Zero-point isotope shift between ¹⁰B³¹P and ¹¹B³¹P

The ³Π state of ¹⁰B³¹P, not rotating and with electron spin ignored, is modelled in cm⁻¹ on the whole line by

H = −6.43846 d²/dx² + V, V = 36980y² − 300y³ − 1000y⁴ − 600y⁵, y = 1 − e⁻ˣ < 1.

Here x = 1.7(r − 1.754) for a bond length r in Å, and the reduced mass 7.5668 u gives the kinetic coefficient K = 6.43846. V was fitted to CCSD(T)/def2-TZVPP energies from 1.51 to 2.12 Å (rms error 2 cm⁻¹ about its unrounded minimum) and made to keep a single well outside that range; the rounded numbers define H.

For ¹¹B³¹P (reduced mass 8.12231 u) V is the same and K = 5.99811. With E(K) the lowest eigenvalue, bound Δ = E(6.43846) − E(5.99811), and the rms spread of r in ¹⁰B³¹P. All claims are about this model, not about experiment.

Bounds, including derived ones and any figure marked "at least", are rounded outwards (lower ones down, upper ones up). Percentages of Δ come from the printed bounds, and ⟨V⟩ is the printed upper bound less the kinetic energy.

Sturm's theorem gives V ≥ 35080y², a Morse curve, so at each K used below

E(K) ≥ √(35080K) − K/4.

This is 473.6 for ¹⁰B³¹P and 457.2 for ¹¹B³¹P. The state exp(−px − be⁻ˣ) has kinetic energy Kp/2. For ¹⁰B³¹P, p = 75.2 and b = 75.7 give 242.086096 and ⟨V⟩ ≈ 244.111100, so E ≤ 486.197196, with energy variance 0.6515. For ¹¹B³¹P, p = 78 and b = 78.5 give 233.926290 and ⟨V⟩ ≈ 235.408808, so E ≤ 469.335098, with energy variance 0.3914. From V ≥ 35000y², the next levels are at least 1409.6 and 1361. Temple's inequality subtracts 0.6515/923.40 and 0.3914/891.66, leaving the lower bounds 486.196490 and 469.334658.

Subtracting gives 4 ≤ Δ ≤ 29 with the Morse bound. But H is linear in K, so E(K) is concave, and the slope Δ/0.44035 lies between those of chords reaching a distance h further out on either side, to fictitious masses. Errors in E are then multiplied by 0.44035/h, while curvature costs more as h grows. With h = 3, the Morse formula gives E(9.43846) ≥ 573 and E(2.99811) ≥ 323.5, so

(573 − 486.197196)/3 ≤ Δ/0.44035 ≤ (469.335098 − 323.5)/3, or 12.7 ≤ Δ ≤ 21.5.

The table repeats this with three grades of bound on E, each also calculated at the fictitious masses. The last multiplies the trial state by a sextic in y (6 ms per mass), which gives [486.1968112, 486.1968113] and [469.3347883, 469.3347885] for the two real ones.

Δ from | Morse | Temple | Temple, 7 functions
subtraction | [4, 29] | [16.8613, 16.8626] | [16.8620227, 16.8620230]
h = 3 | [12.7, 21.5] | [14.9, 20.2] | [14.9, 20.2]
h = 0.9 | [9, 24] | [16.0, 17.9] | [16.0, 17.9]
h = 0.2 | [−12, 44] | [16.43, 17.32] | [16.43, 17.32]
h = 0.06 | [−77, 106] | [16.52, 17.22] | [16.52, 17.22]
h = 0.01 | [−538, 552] | [16.53, 17.21] | [16.56, 17.18]

With the Morse bound, chords at h = 3 narrow the width from 148% of Δ to 52%. With Temple's, subtraction (0.0077% of Δ) beats the best chords (4.0%, at h = 0.01). With 7 functions, subtraction (1.8×10⁻⁶% of Δ) beats the best chords (3.7%, at h = 0.01). The table's best ends give 16.8620227 ≤ Δ ≤ 16.8620230 cm⁻¹. The harmonic rule √36980·(√6.43846 − √5.99811) = 16.98182 is too high by at least 0.11; less the Morse term 0.44035/4 it is 16.87173, too high by at least 0.0097.

The slope dE/dK is ⟨−d²/dx²⟩. Chords to K = 6.43846 ± 0.006, with 11 functions, put it between 37.6124 and 37.6301, so Heisenberg's inequality gives Var x ≥ 1/(4·37.6301). In the other direction, the sum rule Σₙ(Eₙ − E₀)|x₀ₙ|² = 6.43846 gives Var x ≤ 6.43846/(E₁ − E₀). From V ≥ 35000y², E₂ ≥ 2333, and Lehmann's method with 10 functions proves E₁ − E₀ ≥ 962.336. Dividing by the scale 1.7 Å⁻¹, the rms spread of r in ¹⁰B³¹P lies in [4.794, 4.812] pm. A grid solution has 4.803 pm, with 0.68% of the sum rule beyond n = 1 (both uncertified). The harmonic value 4.7779 pm is too low by at least 0.016 pm.

Gaps and ratios use the printed bounds unless stated. Intermediate decimals and uncertified values are each rounded from full precision.